The first gap of a non-separable three-dimensional optical lattice, without searching the zone

An atom in the infinite continuum has H = −(∂x² + 1.5∂y² + 0.75∂z²) + V, of period 2π in each coordinate, with

V = −C₁ − 0.8 C₂ − C₃ − 0.8 C₄ − 0.8 C₅
C₁ = cos x
C₂ = cos y
C₃ = cos z
C₄ = cos x cos 2z
C₅ = cos 2x cos y cos z

All quantities are dimensionless, and Eₙ(k) is the nth Bloch level. Bound Δ = min E₂(k) − max E₁(k).

Bounds are rounded outwards (lower ones down, upper ones up). Percentages and bounds on Δ come from the printed numbers.

First compare with separable potentials. For factors in [−1, 1], a product falls short of 1 by at most the sum of their shortfalls, and is at most the mean of their squares. Both bounds are exact at the origin:

−1 + cos x + cos 2z ≤ C₄ ≤ 1/2 + (1/4) cos 2x + (1/4) cos 4z
−2 + cos 2x + cos y + cos z ≤ C₅ ≤ 1/2 + (1/6) cos 4x + (1/6) cos 2y + (1/6) cos 2z
V ≥ V₋ = −0.8 − cos x − 0.2 cos 2x − (2/15) cos 4x − 0.8 cos y − (2/15) cos 2y − cos z − (2/15) cos 2z − 0.2 cos 4z
V ≤ V₊ = 2.4 − 1.8 cos x − 0.8 cos 2x − 1.6 cos y − 1.8 cos z − 0.8 cos 2z

Their bands are sums of one-dimensional bands, whose edges are periodic or antiperiodic levels. Leaving out the constants:

axis | V₋: band 1 starts above | V₋: band 2 starts above | V₊: band 1 ends below
x | −0.422 | 0.642 | −1.217
y | −0.205 | 0.731 | −0.589
z | −0.485 | 0.514 | −1.378

So E₁ ≤ 2.4 − 1.217 − 0.589 − 1.378 = −0.784 and, exciting along y, E₂ ≥ −0.8 − 0.422 + 0.731 − 0.485 = −0.976. These bounds overlap, so they don't decide whether there is a gap.

Next put walls at x, y, z = ±π. Every Bloch state is allowed by free (Neumann) walls, and every state within hard (Dirichlet) walls obeys any Bloch condition. So at all k, E₂ is at least the second free level N₂, and E₁ at most the first hard level D₁. The box's states separate by parity. Term by term, V ≥ v = −(1×1 + 0.8×1 + 1×1 + 0.8×1 + 0.8×1) = −4.4.

The factor cosⁿ(x/2) vanishes on the walls, and has ⟨−∂x²⟩ = n²/(8n − 4) and ⟨cos hx⟩ = n!²/[(n − h)!(n + h)!]. The product with n = 3, 2 and 4 has kinetic energy 9/20 + 1/2 + 3/7, and ⟨C₁⟩ = 3/4, ⟨C₂⟩ = 2/3, ⟨C₃⟩ = 4/5, ⟨C₄⟩ = 3/10 and ⟨C₅⟩ = 4/25. So D₁ ≤ −1.072, which with the bound from V₋ gives Δ ≥ 0.096.

N₂ is the least of the second all-even free level and the other parities' lowest ones.

In large bases of sines and cosines, Ritz's method and a Schur complement, with V ≥ −4.4 on the omitted functions, give:

walls | first function | its energy | lowest level | second level
free | 1 | 0 | [−1.275, −1.274] | [0.348, 0.349]
free | sin(z/2) | 0.6875 | [0.006, 0.007] | –
free | sin(y/2) | 0.775 | [−0.24580, −0.24579] | –
free | sin(x/2) | 0.75 | [0.007, 0.008] | –
free | sin(y/2) sin(z/2) | 1.4625 | [0.888, 0.889] | –
free | sin(x/2) sin(z/2) | 1.4375 | [0.784, 0.785] | –
free | sin(x/2) sin(y/2) | 1.525 | [0.796, 0.797] | –
free | sin(x/2) sin(y/2) sin(z/2) | 2.2125 | [1.702, 1.703] | –
hard | cos(x/2) cos(y/2) cos(z/2) | −0.5875 | [−1.16091, −1.16090] | –

So N₂ ≥ −0.24580, from the sin(y/2) level, D₁ ≤ −1.16090, and Δ ≥ 0.91510. Conversely, E₂ ≤ −0.24579 at k = (0, 1/2, 0) and E₁ ≥ −1.16091 at (1/2, 1/2, 1/2), so Δ ≤ 0.91512. Reflected in the walls, a box's states are Bloch states, and here the walls lose nothing within the precision. Smaller bases, with at least one function for each level, fall short of that upper bound on Δ as follows.

kinetic energy up to | free functions | N₂ ≥ | D₁ ≤ | Δ ≥ | relative shortfall | time
1 | 11 | −3.45 | −0.58 | −2.87 | 414% | 49 ms
2.5 | 31 | −1.99 | −0.80 | −1.19 | 230% | 0.2 s
5 | 70 | −0.40 | −1.06 | 0.66 | 28% | 68 ms
10 | 176 | −0.2482 | −1.1543 | 0.9061 | 0.99% | 54 ms
20 | 451 | −0.24581 | −1.16082 | 0.91501 | 0.012% | 86 ms

Moving one pair of walls to 0 and 2π gives N₂ ≥ −1.26 and D₁ ≤ 0.175 for x; N₂ ≥ −1.18 and D₁ ≤ −0.215 for y; N₂ ≥ −1.27 and D₁ ≤ 0.181 for z. Each of these fails to separate the bands.